Ground-state bootstrap of an anharmonic well in a magnetic field

A spinless particle of unit mass and charge moves in ℝ², with ħ = 1, in a uniform field B = 1 across the plane. H = ½(p − A)² + V, with A = ½B(−y, x) and
  V = 0.5(x² + y²) + 0.25(x²y − y³/3) + 0.05(x² + y²)².
Bound the ground energy E₀ on both sides.

Bounds, including those on V and trial energies, are rounded outwards (lower ones down, upper ones up). Widths and growth factors come from the printed numbers, and keep two significant digits.

Expanded,
  H = 0.5p_x² + 0.5p_y² − 0.5xp_y + 0.5yp_x + 0.05x⁴ + 0.1x²y² + 0.05y⁴ + 0.25x²y − (1/12)y³ + 0.625x² + 0.625y².
Means are averaged over the symmetry x → −x with complex conjugation. The equations of motion are
  i[H, x] = p_x + 0.5y
  i[H, y] = p_y − 0.5x
  i[H, p_x] = 0.5p_y − 0.2x³ − 0.2xy² − 0.5xy − 1.25x
  i[H, p_y] = −0.5p_x − 0.2x²y − 0.2y³ − 0.25x² + 0.25y² − 1.25y
and stationarity gives
  O = x: ⟨p_x⟩ + 0.5⟨y⟩ = 0
  O = p_y: −0.5⟨p_x⟩ − 0.2⟨x²y⟩ − 0.2⟨y³⟩ − 0.25⟨x²⟩ + 0.25⟨y²⟩ − 1.25⟨y⟩ = 0
  O = xy: ⟨xp_y⟩ + ⟨yp_x⟩ − 0.5⟨x²⟩ + 0.5⟨y²⟩ = 0
  O = xp_x: ⟨p_x²⟩ + 0.5⟨xp_y⟩ + 0.5⟨yp_x⟩ − 0.2⟨x⁴⟩ − 0.2⟨x²y²⟩ − 0.5⟨x²y⟩ − 1.25⟨x²⟩ = 0
  O = yp_y: ⟨p_y²⟩ − 0.5⟨xp_y⟩ − 0.5⟨yp_x⟩ − 0.2⟨x²y²⟩ − 0.2⟨y⁴⟩ − 0.25⟨x²y⟩ + 0.25⟨y³⟩ − 1.25⟨y²⟩ = 0
No operator lowers the ground energy, so ⟨O†[H, O]⟩ ≥ 0:
  O = x − iy: −⟨xp_y⟩ + ⟨yp_x⟩ + 0.5⟨x²⟩ + 0.5⟨y²⟩ + 1 ≥ 0
  O = p_x + ip_y: −0.5⟨p_x²⟩ − 0.5⟨p_y²⟩ + 0.2⟨x³p_y⟩ − 0.2⟨x²yp_x⟩ + 0.2⟨xy²p_y⟩ − 0.2⟨y³p_x⟩ − 0.25⟨x²p_x⟩ + 0.5⟨xyp_y⟩ + 0.25⟨y²p_x⟩ + 1.25⟨xp_y⟩ − 1.25⟨yp_x⟩ + 0.4⟨x²⟩ + 0.4⟨y²⟩ + 1.25 ≥ 0
  O = p_x − ip_y: 0.5⟨p_x²⟩ + 0.5⟨p_y²⟩ − 0.2⟨x³p_y⟩ + 0.2⟨x²yp_x⟩ − 0.2⟨xy²p_y⟩ + 0.2⟨y³p_x⟩ + 0.25⟨x²p_x⟩ − 0.5⟨xyp_y⟩ − 0.25⟨y²p_x⟩ − 1.25⟨xp_y⟩ + 1.25⟨yp_x⟩ + 0.4⟨x²⟩ + 0.4⟨y²⟩ + 1.25 ≥ 0
  O = p_x − ix: −⟨p_x²⟩ + 0.5⟨xp_y⟩ − 0.5⟨yp_x⟩ − 0.2⟨x⁴⟩ − 0.2⟨x²y²⟩ − 0.5⟨x²y⟩ − 0.95⟨x²⟩ + 0.1⟨y²⟩ + 0.25⟨y⟩ + 1.125 ≥ 0
  O = p_y − iy: −⟨p_y²⟩ + 0.5⟨xp_y⟩ − 0.5⟨yp_x⟩ − 0.2⟨x²y²⟩ − 0.2⟨y⁴⟩ − 0.25⟨x²y⟩ + 0.25⟨y³⟩ + 0.1⟨x²⟩ − 0.95⟨y²⟩ − 0.25⟨y⟩ + 1.125 ≥ 0
Products of x and p are Weyl-ordered.

The lowest Landau level and V ≥ −0.001, which a sum of squares proves, give E₀ ≥ 0.499. With mixed moments, H equals 1.14 + v†Gv, where the positive pivots of G's Gaussian elimination show that it is a sum of squares:
  v = (ip_y, p_x, y², ixy, x², y, ix, 1), G = [0.5, 0.21, −0.035, 0, 0.035, 0.59, −0.25, 0; 0.21, 0.5, 0, −0.07, 0, 0.25, −0.59, 0; −0.035, 0, 0.05, −0.0025, 0.042, −1/24, 0, −0.039; 0, −0.07, −0.0025, 0.016, 0.0025, 0, 0.083, 0; 0.035, 0, 0.042, 0.0025, 0.05, 0.042, 0, −0.039; 0.59, 0.25, −1/24, 0, 0.042, 0.703, −0.3, 0; −0.25, −0.59, 0, 0.083, 0, −0.3, 0.703, 0; 0, 0, −0.039, 0, −0.039, 0, 0, 0.04], pivots ≈ 0.50, 0.41, 0.047, 0.0041, 0.0040, 0.0064, 0.0056, 0.0069
So E₀ ≥ 1.14.

By themselves, squares O†O with O above weight 2 add nothing, since their leading terms can't cancel. They count in the rows that impose both ⟨O†O⟩ ≥ 0 and ⟨O†[H, O]⟩ ≥ 0. The weights are 1 for x and y and 2 for each momentum. The table has the least and greatest ⟨H⟩ that the constraints allow, for all O up to a weight, from exactly checked semidefinite duals. The width between them is relative to E₀ − min V ≈ 1.19.

constraints | free moments | lower | upper | width | seconds
squares only | 16 | 1.153 | none | — | 0.01
both, weight 2 | 12 | 1.153 | 1.256 | 0.087 | 0.02
both, weight 3 | 26 | 1.18505 | 1.1864 | 0.0011 | 0.06
both, weight 4 | 42 | 1.18521264 | 1.1852142 | 1.3×10⁻⁶ | 0.3

A trial state with 46 oscillator states a mode gives E₀ ≤ 1.18521283. With constraints left out at weight 3, each bound's distance from the opposite end of the best interval, [1.18521264, 1.18521283], grows by the factor in brackets:

restriction | lower | upper
momenta appear in no product | 1.1836 (×9.9) | 1.243 (×49)
no O above weight 2 mixes variables | 1.1840 (×7.4) | 1.1943 (×7.7)
⟨O†[H, O]⟩ ≥ 0 only to weight 2, stationarity kept | 1.153 (×200) | 1.256 (×60)
⟨O†O⟩ only to weight 2 | 1.153 (×200) | 1.249 (×54)

With ⟨H⟩ at most the trial state's energy, the constraints bound other means, beside uncertified values.

mean of | certified at weight 3 | an optimum with squares only
L = xp_y − yp_x | [0.00211, 0.00282] | 0.0019
x² + y² | [0.8075, 0.8089] | 0.85
y | [−0.00040, 0.00040] | 0 within 10⁻⁴
x² − y² | [−0.0007, 0.0009] | 0 within 10⁻⁴
(x² + y²)² | [1.278, 1.293] | 0.72

The trial states (x + iy)ᵐ exp(−(x² + y²)/4v) have energies
  m = 0: 0.25/v + 1.25v + 0.4v² ≤ 1.189 at v = 0.4
  m = 1: 0.5/v − 0.5 + 2.5v + 1.2v² ≤ 1.940 at v = 0.38
At B = 0, weight 3 and a trial state put the ground energy in [1.08052, 1.08082], so the diamagnetic shift is in [0.104392, 0.104693]. In other fields, at weight 3:

B | E₀ | ⟨xp_y − yp_x⟩
0.5 | [1.1074, 1.1092] | [0.0007, 0.0022]
1.5 | [1.30525, 1.30612] | [0.0027, 0.0040]
2 | [1.45847, 1.45905] | [0.0032, 0.0045]